Boundary terms in a cluster bound for the t–J–V model on a chain with triangles, four-rings and four sites per cell at n = 3/4

Spin-½ electrons move on an infinite one-dimensional lattice with sites A, B, C and D in each cell, and the operators c are projected so that no site is doubly occupied. Each cell's bonds, with the far end's cell offset in brackets, are of four types:
  α: A–B, B–C
  β: A–D, C–D
  γ: B–D
  δ: A–B(1), C–B(1)
Coordination numbers are 3 for A, C and D, and 5 for B.

  H = Σ_bonds [−t T_ij + V n_i n_j + J(S_i·S_j − (1/4) n_i n_j)],

with T_ij = Σ_σ (c†_iσ c_jσ + h.c.), n_i = n_i↑ + n_i↓ and S_i the spin at i. Here t = 1, V = 1 and J = 0.5. There are n = 3/4 electrons per site, or 3 per cell, and e is the ground-state energy per site.

Take the cluster A0 A1 B1 C1 D1 B2, with sites numbered 1 to 6 in that order. Sites are named by position, so B1 is site B of cell 1. Which equalities between the means of equivalent operators raise its lower bound on e most, starting from equal weights?

Bounds are rounded outwards (lower ones down, upper ones up). Gaps and percentages come from the printed numbers.

Averaging a ground state over the lattice's symmetries keeps its energy and gives equivalent terms equal means. The equivalent sites are A ~ C. So if a cluster operator h has the same total coefficient, for each type of term, as one cell of H − μ Σ n_i, then 4e − 3μ = ⟨h⟩, which is at least the lowest level λ of h over all sectors of particle number and Sᶻ. Each bound has its own best μ, and a cluster's means refer to a mixture of the lowest states of h with the right density. The cluster has the bonds α 23 34, β 25 45, γ 35, δ 13 26 46. Equal weights give
  h = −(T_23 + T_25 + T_34 + T_35 + T_45) − (2/3)(T_13 + T_26 + T_46) + 0.5(S_2·S_3 + S_2·S_5 + S_3·S_4 + S_3·S_5 + S_4·S_5) + 0.875(n_2 n_3 + n_2 n_5 + n_3 n_4 + n_3 n_5 + n_4 n_5) + (1/3)(S_1·S_3 + S_2·S_6 + S_4·S_6) + (7/12)(n_1 n_3 + n_2 n_6 + n_4 n_6) − μ[(2/3)(n_1 + n_2 + n_4) + 0.5(n_3 + n_6) + n_5],
and e ≥ −0.2645 at μ ≈ 3.60. The largest sector has 90 states. Some of the means that should agree are (uncertified)
  T_13 0.193, T_26 0.165, T_46 0.165;
  S_1·S_3 −0.021, S_2·S_6 −0.229, S_4·S_6 −0.229;
  n_1 n_3 0.368, n_2 n_6 0.614, n_4 n_6 0.614;
  n_1 0.985, n_2 0.663, n_4 0.663;
  n_3 0.383, n_6 0.944.

Upper bounds come from trial states. Uncorrelated sites, filled at random, have energy 441/512. A Fermi sea with one fixed spin direction on each site (a net spin of 0.12 per site) gives e ≤ 0.1383. Matrix-product states of bond dimension 16 and 40 give e ≤ −0.0574 and −0.0577. A gap is the distance from a lower bound to −0.0577, relative to the energy 441/512 + 0.0577 ≈ 0.9190 gained over the uncorrelated sites.

If operators F and G are equivalent in the lattice, a multiple of F − G may be added to h, and the best one forces ⟨F⟩ = ⟨G⟩. We write S_ij = ½ c†_i σ c_j + h.c. (σ being the Pauli matrices). For the five types of operator whose means disagree most, among simple ones on up to three orbitals, imposing just the most violated relation gives
  n_6 − n_3, with mean 0.561: e ≥ −0.1495;
  n_1 − n_2, with mean 0.322: e ≥ −0.1949;
  n_2 n_6 − n_1 n_3, with mean 0.246: e ≥ −0.2447;
  S_1·S_3 − S_2·S_6, with mean 0.208: e ≥ −0.2486;
  T_13 − T_46, with mean 0.028: e ≥ −0.2644.
Each step below makes such trials and keeps the best, reoptimizing all coefficients. An arrow is a translation, and ~ another symmetry.
step | F | G | their sites | ⟨F⟩, ⟨G⟩ before | both after | lower bound | its rise as a share of the starting gap
1 | n_6 | n_3 | B2 → B1 | 0.944, 0.383 | 0.442 | −0.1495 | 56%
2 | n_1 | n_2 | A0 → A1 | 0.978, 0.809 | 0.933 | −0.1252 | 12%
3 | n_2 T_34 | n_4 T_23 | A1 B1 C1 ~ C1 A1 B1 | 0.492, 0.316 | 0.385 | −0.1204 | 2.3%
4 | S_1·S_3 | S_4·S_6 | A0 B1 ~ C1 B2 | −0.002, −0.126 | −0.042 | −0.1103 | 4.9%
5 | n_2 n_6 | n_4 n_6 | A1 B2 ~ C1 B2 | 0.341, 0.227 | 0.309 | −0.1020 | 4.0%
6 | T_13 | T_26 | A0 B1 → A1 B2 | 0.444, 0.296 | 0.340 | −0.0920 | 4.8%
7 | T_13 | T_46 | A0 B1 ~ C1 B2 | 0.340, 0.265 | 0.315 | −0.0903 | 0.8%
8 | S_5·S_23 | S_5·S_34 | D1 A1 B1 ~ D1 B1 C1 | −0.228, −0.275 | −0.250 | −0.0895 | 0.4%
9 | S_4·S_5 | S_2·S_5 | C1 D1 ~ A1 D1 | −0.314, −0.349 | −0.333 | −0.0891 | 0.2%

Steps 3 and 8 bring in operators that h did not contain. Rounded to three decimals, the final certificate, at μ = 4.28, adds to h
  0.901(n_6 − n_3) + 2.449(n_1 − n_2) + 0.19(n_2 T_34 − n_4 T_23) + 0.235(S_1·S_3 − S_4·S_6) + 0.453(n_2 n_6 − n_4 n_6) + 0.383(T_13 − T_26) + 0.124(T_13 − T_46) + 0.254(S_5·S_23 − S_5·S_34) + 0.085(S_4·S_5 − S_2·S_5).
With 0, 1, 2, … electrons the lowest levels are about 0.00, −6.86, −11.49, −12.95, −13.196, −13.196, −12.24. The proved minimum gives e ≥ [−13.1964 + 4.28 × 3]/4 = −0.0891.

Optimizing the weights of H's terms imposes 15 relations and gives −0.0878. Whole families add next to nothing to that. The trials were of n_k T_ij, S_k·S_ij, n_k n_i n_j and n_k S_i·S_j, alone and in combination.

The gap 0.0301 of the best bound splits among the terms of H by the difference of their uncertified means:
term | coefficient per site | mean in the bound | in the best trial state | part of the gap
T_ij on α bonds | −0.5 | 0.40408 | 0.39955 | 0.0023
S_i·S_j on α bonds | 0.25 | −0.05343 | −0.07004 | −0.0042
n_i n_j on α bonds | 0.4375 | 0.30019 | 0.27272 | −0.0120
T_ij on β bonds | −0.5 | 0.16193 | 0.15291 | 0.0045
S_i·S_j on β bonds | 0.25 | −0.33668 | −0.35441 | −0.0044
n_i n_j on β bonds | 0.4375 | 0.72937 | 0.75201 | 0.0099
T_ij on γ bonds | −0.25 | 0.61833 | 0.61499 | 0.0008
S_i·S_j on γ bonds | 0.125 | −0.13348 | −0.09566 | 0.0047
n_i n_j on γ bonds | 7/32 | 0.23145 | 0.20169 | −0.0065
T_ij on δ bonds | −0.5 | 0.32045 | 0.25895 | 0.0308
S_i·S_j on δ bonds | 0.25 | −0.05462 | −0.00880 | 0.0115
n_i n_j on δ bonds | 0.4375 | 0.31291 | 0.29614 | −0.0073

Result: −0.0878 ≤ e ≤ −0.0577, a gap of 3.3%. The lower bound comes from optimizing the weights of H's terms, by a separate certificate that is not shown. The best mean-field energy found, 0.1383, is too high by 0.1960 to 0.2261.